Magnetization curves of an Ising model on the lattice of corner-sharing octahedra, with J₁, J₂′ and J₃

The infinite lattice of corner-sharing octahedra consists of the integer points (x, y, z) with exactly one odd coordinate, with metric R² = x² + y² + z². Each site has a spin σ = ±1, and H = Σ J σᵢσⱼ, counting each pair once, with couplings labelled by symmetry class.

class | R² | example | pairs per site
1 | 2 | (1,0,0) to (0,1,0) | 4
2′ | 4 | (−1,0,0) to (1,0,0), ends share 4 class-1 neighbours | 1
3 | 6 | (2,1,0) to (0,0,1) | 8

Bound the least energy per site E₀ at each magnetization M from 0 to 1, for (J₁, J₂′, J₃) = (10, −3, 2), (6, 2, 5), (8, −1, −4) and (5, 2, −2).

With spatial averages M = ⟨σ⟩ and C = ⟨σᵢσⱼ⟩, the energy per site is E = 4J₁C₁ + J₂′C₂′ + 8J₃C₃. An inequality that holds in every state of a small cluster can be averaged over all the cluster's symmetry images. That makes it a linear constraint on these moments in any configuration, periodic or not. Below, a, b, c, … are the values on a cluster's sites, in order, and brackets give the classes of their pairs. Coexisting domains of two structures attain the chord between their points (M, E). Kanamori's method proves a chord to be E₀ by writing E minus the chord as a sum of nonnegative terms.

For (10, −3, 2), E = 40C₁ − 3C₂′ + 16C₃. A search of periodic cells suggests these structures, with moments (M, C₁, C₂′, C₃):
I: σ = +1 only where x ≡ 1 mod 2 (3-site cell); (−1/3, −1/3, 1, −1/3); E = −65/3
II: σ = −1 only where z ≡ 1 mod 2 (3-site cell); (1/3, −1/3, 1, −1/3); E = −65/3
III: σ = +1 everywhere; (1, 1, 1, 1); E = 53

On the equilateral triangle a (1,2,0), b (0,0,1), c (2,1,2) [all pairs in class 3], ⟨(a+b+c)²⟩ = 3 + 6C₃ ≥ 1, as the sum is odd, so L₁ = 1 + 3C₃ ≥ 0.
On the equilateral triangle a (1,0,0), b (0,1,0), c (0,0,1) [all pairs in class 1], (a+b+c)² ≥ 1 gives L₂ = 1 + 3C₁ ≥ 0.
Chord I–II is exact, as E + 65/3 = (16/3)L₁ + (40/3)L₂ + 3(1 − C₂′) ≥ 0.
On (2,1,0), (0,0,1) [in class 3], L₃ = ⟨(1−a)(1−b)⟩ = 1 − 2M + C₃ ≥ 0.
On (1,0,0), (0,1,0) [in class 1], L₄ = ⟨(1−a)(1−b)⟩ = 1 − 2M + C₁ ≥ 0.
Chord II–III is exact, as E − (112M − 59) = 16L₃ + 40L₄ + 3(1 − C₂′) ≥ 0.

So in a field, with energy E − hM, M = 1/3 for 0 < h < 112 and M = 1 for h > 112. A linear program at fixed M also bounds E₀, starting from the range that the one-site moment leaves each term alone (Fréchet's inequalities). At the M of II these already give E₀ ≥ −65/3, which it attains. The L add nothing there.

For (6, 2, 5), E = 24C₁ + 2C₂′ + 40C₃. The candidates are:
IV: σ = −1 only at (1,0,0), (0,0,1), (0,0,3), with periods (2,2,0), (2,0,2), (0,2,2) (6-site cell); (0, −1/3, 1/3, −1/3); E = −62/3
II: M = 1/3, E = −58/3
V: σ = −1 only at (0,0,1), with periods (2,2,0), (2,0,2), (0,2,2) (6-site cell); (2/3, 1/3, 1/3, 1/3); E = 22
III: M = 1, E = 66

On the regular octahedron a (0,0,−1), b (0,−1,0), c (−1,0,0), d (1,0,0), e (0,1,0), f (0,0,1) [ab, ac, ad, ae, bc, bd, bf, ce, cf, de, df, ef in class 1; af, be, cd in 2′], ⟨(a+b+c+d+e+f−1)²⟩ = 7 − 12M + 24C₁ + 6C₂′ ≥ 1, so L₅ = 1 − 2M + 4C₁ + C₂′ ≥ 0.
Chord IV–II is exact, as E − (4M − 62/3) = (40/3)L₁ + (16/3)L₂ + 2L₅ ≥ 0.
On the sites of L₅, ⟨(a+b+c+d+e+f−3)²⟩ = 15 − 36M + 24C₁ + 6C₂′ ≥ 1, so L₆ = 7 − 18M + 12C₁ + 3C₂′ ≥ 0.
Chord II–V is exact, as E − (124M − 182/3) = 40L₃ + 16L₄ + (2/3)L₆ ≥ 0.
On (−1,0,0), (1,0,0) [in class 2′], L₇ = ⟨(1−a)(1−b)⟩ = 1 − 2M + C₂′ ≥ 0.
Chord V–III is exact, as E − (132M − 66) = 40L₃ + 24L₄ + 2L₇ ≥ 0.
So M = 0 for 0 < h < 4, M = 1/3 for 4 < h < 124, M = 2/3 for 124 < h < 132 and M = 1 for h > 132.

For (8, −1, −4), E = 32C₁ − C₂′ − 32C₃. The candidates are:
VI: σ = +1 only where 2x + z ≡ 0 mod 4 (6-site cell); (−1/3, −1/3, 1, 1/3); E = −67/3
VII: σ = −1 only where 2x + z ≡ 0 mod 4 (6-site cell); (1/3, −1/3, 1, 1/3); E = −67/3
III: M = 1, E = −1

On (2,1,0), (1,2,0), (0,0,1) [ab in 1; ac, bc in 3], (a+b−c)² ≥ 1 gives L₈ = 1 + C₁ − 2C₃ ≥ 0.
Chord VI–VII is exact, as E + 67/3 = (16/3)L₂ + 16L₈ + (1 − C₂′) ≥ 0.
Chord VII–III is exact, as E − (32M − 33) = 16L₄ + 16L₈ + (1 − C₂′) ≥ 0.
So M = 1/3 for 0 < h < 32 and M = 1 for h > 32. At M = 1/3 the linear program's bound, with Fréchet's inequalities always kept, drops from −67/3 to −131/3 without L₈. No other single L matters there.

For (5, 2, −2), E = 20C₁ + 2C₂′ − 16C₃. The candidates are:
VIII: σ = −1 only where 2x + z ≡ 0, 3 mod 4 (6-site cell); (0, −1/3, 1/3, 1/3); E = −34/3
VII: M = 1/3, E = −10
IX: σ = −1 only at (0,0,−1), (2,1,0), (0,3,0), (0,0,1), (1,2,2), (3,2,2), with periods (4,0,0), (2,4,0), (2,0,4) (24-site cell); (1/2, 0, 2/3, 1/2); E = −20/3
III: M = 1, E = 6

Chord VIII–VII is exact, as E − (4M − 34/3) = (4/3)L₂ + 2L₅ + 8L₈ ≥ 0.
Chord VII–IX is exact, as E − (20M − 50/3) = 4L₄ + (2/3)L₆ + 8L₈ ≥ 0.
On a (0,0,−1), b (0,−1,0), c (−1,0,0), d (1,0,0), e (0,1,0), f (2,1,0), g (1,2,0), k (0,0,1), l (2,0,1), m (0,2,1), o (1,0,2), p (0,1,2), add these lines, whose means follow the arrows:
  f + g + l + m + o + p − 5(d + e + k) − 7(a + b + c) → −30M
  3(ab + ac + bc + fg + lo + mp) + 2(ad + ae + bd + bk + ce + ck) + de + df + dk + dl + eg + ek + em + ko + kp − (fl + gm + op) → 36C₁
  3(ak + be + cd) → 9C₂′
  −2(fm + fo + gl + gp + lp + mo) − 3(af + ag + bl + bo + cm + cp + dm + dp + el + eo + fk + gk) → −48C₃
Over 2¹² states the least sum is −33, so L₉ = 11 − 10M + 12C₁ + 3C₂′ − 16C₃ ≥ 0.
Chord IX–III is exact, as E − ((76/3)M − 58/3) = (28/3)L₄ + (8/3)L₈ + (2/3)L₉ ≥ 0.
So M = 0 for 0 < h < 4, M = 1/3 for 4 < h < 20, M = 1/2 for 20 < h < 76/3 and M = 1 for h > 76/3. At M = 0 the linear program's bound drops from −34/3 to −12 without L₂, −118/9 without L₅ and −44/3 without L₈. No other single L matters there.

The searches whose results were kept took 0.2 s, with candidate clusters and inequalities already listed.